When does a star of 10 + 30 + 5 relativistic bosons with masses 1, 3 and 10 collapse?

In the 3D continuum, H = Σ √(pᵢ² + mᵢ²) − GΣ mᵢmⱼ/rᵢⱼ, with ħ = c = 1. The bosons are 10 of mass 1 (A), 30 of mass 3 (B) and 5 of mass 10 (C). Bound G*, the coupling beyond which H has no lower bound.

Final and intermediate bounds are rounded outwards (lower ones down, upper ones up), with each t rounded up. Gaps come from the printed bounds.

1. Sharing out the pairs. By Kato's inequality, √(p² + m²) ≥ |p| ≥ 2/(πr) about any point. Split each pair's attraction between its two ends, and call a particle's total its load. Then H ≥ 0 if G times every load is at most 2/π. In units of G, the strengths total 45 for AA, 3915 for BB, 1000 for CC, 900 for AB, 500 for AC and 4500 for BC.
Split evenly, each A carries (45 + 0.5·900 + 0.5·500)/10 = 74.5, B carries (3915 + 0.5·900 + 0.5·4500)/30 = 220.5 and C carries (1000 + 0.5·500 + 0.5·4500)/5 = 700. So G* ≥ 2/(π·700) ≥ 0.000909.
If A takes all of AB, A takes all of AC and B takes 0.92 of BC, each A carries (45 + 900 + 500)/10 = 144.5, B carries (3915 + 0.92·4500)/30 = 268.5 and C carries (1000 + 0.08·4500)/5 = 272. So G* ≥ 2/(π·272) ≥ 0.002340.

2. A collapsing state. √(p² + m²) ≤ |p| + m, and e^(−ar) has ⟨|p|⟩ = 8a/(3π). Clouds from e^(−ar) and e^(−br) have ⟨1/r₁₂⟩ = ab(a² + 3ab + b²)/(a + b)³, which is 5a/8 at a = b. Put A in a state so wide that only its rest mass counts, B in e^(−2λr) and C in e^(−5λr). The kinetic energy is at most the rest mass plus 680λ/(3π). The attraction is Gλ times 3915·5·2/8 + 1000·5·5/8 + 4500·2·5·(2² + 3·2·5 + 5²)/7³ ≥ 15759. If that wins, ⟨H⟩ → −∞ as λ grows, so G* ≤ 680/(3π·15759) ≤ 0.004579.

Result: 0.002340 ≤ G* ≤ 0.004579. Relative to the upper bound, 0.004579, the gaps are 80.1% (even split) and 48.9% (tuned split).

Below collapse, use √(p² + m²) ≥ t|p| + m√(1 − t²) with t ≥ πG·load/2, so that t|p| cancels each load. From above, ⟨√(p² + m²)⟩ ≤ √(⟨p²⟩ + m²). At G = 0.001, t = 0.227, 0.422, 0.428 puts the lowest energy above 10·√(1 − 0.227²) + 90·√(1 − 0.422²) + 50·√(1 − 0.428²) ≥ 136.52. Step 2's state at λ = 0.31 puts it below 10 + 30·√(0.62² + 3²) + 5·√(1.55² + 10²) − 0.001·0.31·15759 ≤ 147.62, against the rest mass 150.

Second case. The bosons are 10 of mass 1 (A), 30 of mass 4 (B) and 5 of mass 6 (C).

1. Sharing out the pairs. In units of G, the strengths total 45 for AA, 6960 for BB, 360 for CC, 1200 for AB, 300 for AC and 3600 for BC.
Split evenly, each A carries (45 + 0.5·1200 + 0.5·300)/10 = 79.5, B carries (6960 + 0.5·1200 + 0.5·3600)/30 = 312 and C carries (360 + 0.5·300 + 0.5·3600)/5 = 462. So G* ≥ 2/(π·462) ≥ 0.001377.
If A takes all of AB, A takes all of AC and B takes 0.67 of BC, each A carries (45 + 1200 + 300)/10 = 154.5, B carries (6960 + 0.67·3600)/30 = 312.4 and C carries (360 + 0.33·3600)/5 = 309.6. So G* ≥ 2/(π·312.4) ≥ 0.002037.

2. A collapsing state. Put A in a state so wide that only its rest mass counts, B in e^(−3λr) and C in e^(−4λr). The kinetic energy is at most the rest mass plus 880λ/(3π). The attraction is Gλ times 6960·5·3/8 + 360·5·4/8 + 3600·3·4·(3² + 3·3·4 + 4²)/7³ ≥ 21632. If that wins, ⟨H⟩ → −∞ as λ grows, so G* ≤ 880/(3π·21632) ≤ 0.004317.

Result: 0.002037 ≤ G* ≤ 0.004317. Relative to the upper bound, 0.004317, the gaps are 68.1% (even split) and 52.8% (tuned split).

At G = 0.001, t = 0.243, 0.491, 0.487 puts the lowest energy above 10·√(1 − 0.243²) + 120·√(1 − 0.491²) + 30·√(1 − 0.487²) ≥ 140.44. Step 2's state at λ = 0.27 puts it below 10 + 30·√(0.81² + 4²) + 5·√(1.08² + 6²) − 0.001·0.27·21632 ≤ 157.08, against the rest mass 160.

Third case. The bosons are 10 of mass 1 (A), 30 of mass 4 (B) and 5 of mass 10 (C).

1. Sharing out the pairs. In units of G, the strengths total 45 for AA, 6960 for BB, 1000 for CC, 1200 for AB, 500 for AC and 6000 for BC.
Split evenly, each A carries (45 + 0.5·1200 + 0.5·500)/10 = 89.5, B carries (6960 + 0.5·1200 + 0.5·6000)/30 = 352 and C carries (1000 + 0.5·500 + 0.5·6000)/5 = 850. So G* ≥ 2/(π·850) ≥ 0.000748.
If A takes all of AB, A takes all of AC and B takes 0.83 of BC, each A carries (45 + 1200 + 500)/10 = 174.5, B carries (6960 + 0.83·6000)/30 = 398 and C carries (1000 + 0.17·6000)/5 = 404. So G* ≥ 2/(π·404) ≥ 0.001575.

2. A collapsing state. Put A in a state so wide that only its rest mass counts, B in e^(−λr) and C in e^(−2λr). The kinetic energy is at most the rest mass plus 320λ/(3π). The attraction is Gλ times 6960·5·1/8 + 1000·5·2/8 + 6000·2·(1² + 3·2 + 2²)/3³ ≥ 10488. If that wins, ⟨H⟩ → −∞ as λ grows, so G* ≤ 320/(3π·10488) ≤ 0.003238.

Result: 0.001575 ≤ G* ≤ 0.003238. Relative to the upper bound, 0.003238, the gaps are 76.9% (even split) and 51.4% (tuned split).

At G = 0.001, t = 0.275, 0.626, 0.635 puts the lowest energy above 10·√(1 − 0.275²) + 120·√(1 − 0.626²) + 50·√(1 − 0.635²) ≥ 141.81. Step 2's state at λ = 1.1 puts it below 10 + 30·√(1.1² + 4²) + 5·√(2.2² + 10²) − 0.001·1.1·10488 ≤ 174.12, against the rest mass 180.